Lower bounds from smaller clusters, for p π⁺ μ⁺ π⁻ μ⁻

Five point charges move in continuous three-dimensional space, with H = Σ pᵢ²/2mᵢ + Σᵢ<ⱼ qᵢqⱼ/rᵢⱼ and ħ = 1. Particles 1 to 5 are p, π⁺, π⁻, μ⁺, μ⁻, with charges +1, +1, −1, +1, −1 and masses 8.88, 1.321, 1.321, 1, 1 in muon masses, so that energies are in muonic hartree. Only Coulomb forces act, and nothing decays. E is the bottom of the spectrum, at zero total momentum. Labels such as 13 name groups of particles. Bound E by splitting H.

Bounds are rounded outwards (lower ones down, upper ones up). Gaps, and percentages of them, come from the printed numbers.

If H is split into pieces, E is at least the sum of their ground energies. An attraction −g/r with kinetic energy νk²/2, where the momentum k is conjugate to the separation, has the ground energy −g²/(2ν). An isolated pair has ν = 1/mᵢ + 1/mⱼ:
attracting pairs | g | ν | energy alone
13 | 1 | 1/8.88 + 1/1.321 | −0.5750
15 | 1 | 1/8.88 + 1 | −0.4494
23 | 1 | 1/1.321 + 1/1.321 | −0.3303
25 | 1 | 1/1.321 + 1 | −0.2846
34 | 1 | 1/1.321 + 1 | −0.2846
45 | 1 | 2 | −0.25

Drop the repulsions (12, 14, 24, 35) and divide each particle's kinetic energy equally among its attractions. Rounded down, the pairs get ν₁₃ = 0.3086; ν₁₅ = 0.3896; ν₂₃ = 0.6308; ν₂₅ = 0.7118; ν₃₄ = 0.7523; ν₄₅ = 5/6, so E ≥ −½[1/0.3086 + 1/0.3896 + 1/0.6308 + 1/0.7118 + 1/0.7523 + 1/(5/6)] ≥ −5.6634. Better, particle 1 gives 0.53 to 13 and 0.47 to 15; 2 gives 0.58 to 23 and 0.42 to 25; 3 gives 0.72 to 13, 0.22 to 23 and 0.06 to 34; 4 gives 0.56 to 34 and 0.44 to 45; 5 gives 0.55 to 15, 0.29 to 25 and 0.16 to 45. Then ν₁₃ = 0.6047; ν₁₅ = 0.6029; ν₂₃ = 0.6056; ν₂₅ = 0.6079; ν₃₄ = 0.6054; ν₄₅ = 0.6, and E ≥ −½[1/0.6047 + 1/0.6029 + 1/0.6056 + 1/0.6079 + 1/0.6054 + 1/0.6] ≥ −4.9636.

At zero total momentum p₁ can be eliminated, and any combination Σcₙpₙ with cⱼ − cᵢ = 1 (and c₁ = 0) is conjugate to the separation of i and j. A semidefinite program picks
k₁₃ = 0.36p₂ + p₃ + 0.36p₄ + 0.19p₅, ν₁₃ = 0.658
k₁₅ = 0.3p₂ + 0.14p₃ + 0.31p₄ + p₅, ν₁₅ = 0.753
k₂₃ = −0.66p₂ + 0.34p₃ + 0.01p₄ − 0.11p₅, ν₂₃ = 0.905
k₂₅ = −0.57p₂ − 0.08p₃ + 0.03p₄ + 0.43p₅, ν₂₅ = 0.96
k₃₄ = −0.01p₂ − 0.28p₃ + 0.72p₄ + 0.09p₅, ν₃₄ = 1
k₄₅ = 0.02p₂ − 0.07p₃ − 0.64p₄ + 0.36p₅, ν₄₅ = 1.047
To three decimals, Σνk² is 0.86p₂² + 0.867p₃² + 1.106p₄² + 1.109p₅² + 0.221p₂·p₃ + 0.225p₂·p₄ + 0.216p₂·p₅ + 0.231p₃·p₄ + 0.224p₃·p₅ + 0.227p₄·p₅, and twice the kinetic energy is 0.87p₂² + 0.87p₃² + 1.113p₄² + 1.113p₅² + 0.225p₂·p₃ + 0.225p₂·p₄ + 0.225p₂·p₅ + 0.225p₃·p₄ + 0.225p₃·p₅ + 0.225p₄·p₅. Unrounded, the latter minus the former is positive semidefinite. So E ≥ −½[1/0.658 + 1/0.753 + 1/0.905 + 1/0.96 + 1/1 + 1/1.047] ≥ −3.4748.

A triple can also keep part of a repulsion. Each takes a positive part of the kinetic form, which fixes its three ν (rounded here, with their shares of the isolated values; the rest of each is spent in triples that lack that pair). Its energy is at least inf (hφ)/φ for its Hamiltonian h and any φ > 0 (Barta). Here log φ is a polynomial of 255 terms in compactified distances, and Bernstein expansions verify the infimum. With optimized shares:
135: potential −0.32/r₁₃ − 0.36/r₁₅ + 0.39/r₃₅, with ν₁₃ = 0.2352 (27%), ν₁₅ = 0.2976 (27%), ν₃₅ = 0.0568 (3.2%). Its pair 15 alone would have −0.2177, and the triple is above −0.22004.
235: potential −0.27/r₂₃ − 0.28/r₂₅ + 0.33/r₃₅, with ν₂₃ = 0.4118 (27%), ν₂₅ = 0.4345 (25%), ν₃₅ = 0.0027 (0.15%). Its pair 25 alone would have −0.09022, and the triple is above −0.09082.
123: potential −0.36/r₁₃ − 0.5/r₂₃ + 0.54/r₁₂, with ν₁₃ = 0.3124 (36%), ν₂₃ = 0.6026 (40%), ν₁₂ = 0.0476 (5.5%). Its pair 13 alone would have −0.2074, and the triple is above −0.21018.
134: potential −0.32/r₁₃ − 0.51/r₃₄ + 0.54/r₁₄, with ν₁₃ = 0.2721 (31%), ν₃₄ = 0.6912 (39%), ν₁₄ = 0.0959 (8.6%). Its pair 34 alone would have −0.1882, and the triple is above −0.18962.
234: potential −0.23/r₂₃ − 0.27/r₃₄ + 0.44/r₂₄, with ν₂₃ = 0.2755 (18%), ν₃₄ = 0.3797 (22%), ν₂₄ = 0.0083 (0.47%). Its pair 34 alone would have −0.09600, and the triple is above −0.09623.
345: potential −0.22/r₃₄ − 0.23/r₄₅ + 0.28/r₃₅, with ν₃₄ = 0.3807 (22%), ν₄₅ = 0.4160 (21%), ν₃₅ = 0.0008 (0.046%). Its pair 34 alone would have −0.06357, and the triple is above −0.06370.
125: potential −0.33/r₁₅ − 0.42/r₂₅ + 0.46/r₁₂, with ν₁₅ = 0.3568 (32%), ν₂₅ = 0.5780 (33%), ν₁₂ = 0.0325 (3.7%). Its pair 25 alone would have −0.1526, and the triple is above −0.15413.
145: potential −0.31/r₁₅ − 0.43/r₄₅ + 0.46/r₁₄, with ν₁₅ = 0.3307 (30%), ν₄₅ = 0.6363 (32%), ν₁₄ = 0.0554 (5.0%). Its pair 45 alone would have −0.1453, and the triple is above −0.14705.
245: potential −0.3/r₂₅ − 0.34/r₄₅ + 0.56/r₂₄, with ν₂₅ = 0.3998 (23%), ν₄₅ = 0.5136 (26%), ν₂₄ = 0.0071 (0.40%). Its pair 45 alone would have −0.1125, and the triple is above −0.11276.
So E ≥ −0.22004 − 0.09082 − 0.21018 − 0.18962 − 0.09623 − 0.06370 − 0.15413 − 0.14705 − 0.11276 ≥ −1.2846.

From above, 300 correlated Gaussians give E ≤ −0.8723, in ball arithmetic. Relative to that energy:
pieces | E ≥ | gap | seconds
pairs, equal shares | −5.6634 | 549% | –
pairs, tuned shares | −4.9636 | 469% | –
pairs, mixed momenta | −3.4748 | 298% | 0.08
triples | −1.2846 | 47% | 240
Thus −1.2846 ≤ E ≤ −0.8723, from the row for triples. Triples close 84% of the gap that pairs leave.

The rest is uncertified. The triples' own trial energies add up to −1.2737, so up to about 2.6% of their gap comes from bounding them, and the rest from the splitting. With the repulsions dropped, the best triples would give about −3.34. In the Gaussian state the repulsion is 0.310 (12), 0.186 (14), 0.156 (24) and 0.332 (35), or 38% of the pairs' gap of 2.6025. Each triple's mean in that state exceeds its bound. The last column is the loss, relative to |E|, of the best splitting without that triple and its copies.
triple | mean | excess, over all copies | loss without it
135 | −0.19550 | 0.02454 | 13%
235 | −0.05334 | 0.03748 | 8.6%
123 | −0.18400 | 0.02618 | 21%
134 | −0.16597 | 0.02365 | 17%
234 | −0.02417 | 0.07206 | 5.9%
345 | 0.01265 | 0.07635 | 6.2%
125 | −0.11056 | 0.04357 | 15%
145 | −0.09076 | 0.05629 | 13%
245 | −0.06073 | 0.05203 | 7.7%

The relaxations' optimal ⟨1/r⟩, beside the Gaussian state's:
pairs | coupling | pairs' optimum | triples' optimum | Gaussians
12 | +1 | dropped | 0.13 | 0.310
13 | −1 | 1.52 | 0.77 | 1.02
14 | +1 | dropped | 0.10 | 0.186
15 | −1 | 1.33 | 0.63 | 0.457
23 | −1 | 1.10 | 0.41 | 0.356
24 | +1 | dropped | under 0.005 | 0.156
25 | −1 | 1.04 | 0.38 | 0.471
34 | −1 | 1.00 | 0.36 | 0.199
35 | +1 | dropped | 0.10 | 0.332
45 | −1 | 0.955 | 0.33 | 0.228